A relativistic kinetic energy with a linear-plus-quadratic potential on the line

(a) A particle on the line has H = √(p² + M²) + V with M = 2 and V = x² + 4|x| (ħ = c = 1). Enclose its lowest energy E₀.
(b) As in (a), with V = 2x² + 4|x|.
(c) As in (a), with V = 4x² + 4|x|.

Bounds are rounded outwards (lower ones down, upper ones up). Gaps and percentages come from the rounded numbers as printed.

(a) As e^(−t|p|) preserves positivity, Barta's |p| ≥ (|p|φ)/φ holds for φ > 0. On the Poisson kernel b(b² + x²)^(−1), |p| acts as −∂/∂b. Take x > 0, since all terms are even. By Cauchy–Schwarz, √(p² + M²) ≥ k|p| + M√(1 − k²) for 0 ≤ k ≤ 1.

φ = (9/64 + x²)^(−1) gives |p| ≥ (3/8 − 8x²/3)/(9/64 + x²). With k = 3/5 and U = V + (3/5)((3/8 − 8x²/3)/(9/64 + x²)),
  (64x² + 9)(U − 8/5) = 64x⁴ + 256x³ − 979x²/5 + 36x = x(x − 1/3)²(64x + 884/3) + 4x(x − 5/6)² + x²/5 + 13x/27 ≥ 0
so E₀ ≥ 8/5 + 8/5 = 16/5 = 3.2.

Upper bound. The state ψ = e^(−a²x²/2) has ⟨H⟩ ≤ √(a²/2 + 4) + 1/(2a²) + 4/(√π·a), by concavity of the root. That is least near a = 2.41, and a = 5/2 gives E₀ ≤ √114/4 + 2/25 + 8/(5√π) < 3.66.

So 3.20 ≤ E₀ ≤ 3.66, a gap of 30% of the height above M + min V (1.54). Numerically (uncertified) E₀ ≈ 3.543. On the same scale the lower bound misses it by 22%, and the upper by 7.6%.

(b) φ = (121/900 + x²)^(−1) gives |p| ≥ (11/30 − 30x²/11)/(121/900 + x²). With k = 3/5 and U = V + (3/5)((11/30 − 30x²/11)/(121/900 + x²)),
  (900x² + 121)(U − 18/11) = 1800x⁴ + 3600x³ − 29738x²/11 + 484x = x(x − 1/3)²(1800x + 4356) + 444x³ + 6x²/11 ≥ 0
so E₀ ≥ 18/11 + 8/5 = 178/55 > 3.23.

Upper bound. The state ψ = e^(−a²x²/2) has ⟨H⟩ ≤ √(a²/2 + 4) + 1/a² + 4/(√π·a), by concavity of the root. That is least near a = 2.54, and a = 5/2 gives E₀ ≤ √114/4 + 4/25 + 8/(5√π) < 3.74.

So 3.23 ≤ E₀ ≤ 3.74, a gap of 32% of the height above M + min V (1.61). Numerically (uncertified) E₀ ≈ 3.614. On the same scale the lower bound misses it by 24%, and the upper by 7.8%.

(c) φ = (1089/10000 + x²)^(−1) gives |p| ≥ (33/100 − 100x²/33)/(1089/10000 + x²). With k = 3/5 and U = V + (3/5)((33/100 − 100x²/33)/(1089/10000 + x²)),
  (10000x² + 1089)(U − 17/10) = 40000x⁴ + 40000x³ − 339084x²/11 + 4356x + 1287/10 = x(x − 3/10)²(40000x + 64000) + (42120/11)(x − 11/60)² + 1596x²/11 ≥ 0
so E₀ ≥ 17/10 + 8/5 = 33/10 = 3.3.

Upper bound. The state ψ = e^(−a²x²/2) has ⟨H⟩ ≤ √(a²/2 + 4) + 2/a² + 4/(√π·a), by concavity of the root. That is least near a = 2.75, and a = 3 gives E₀ ≤ √34/2 + 2/9 + 4/(3√π) < 3.89.

So 3.30 ≤ E₀ ≤ 3.89, a gap of 34% of the height above M + min V (1.74). Numerically (uncertified) E₀ ≈ 3.737. On the same scale the lower bound misses it by 25%, and the upper by 8.8%.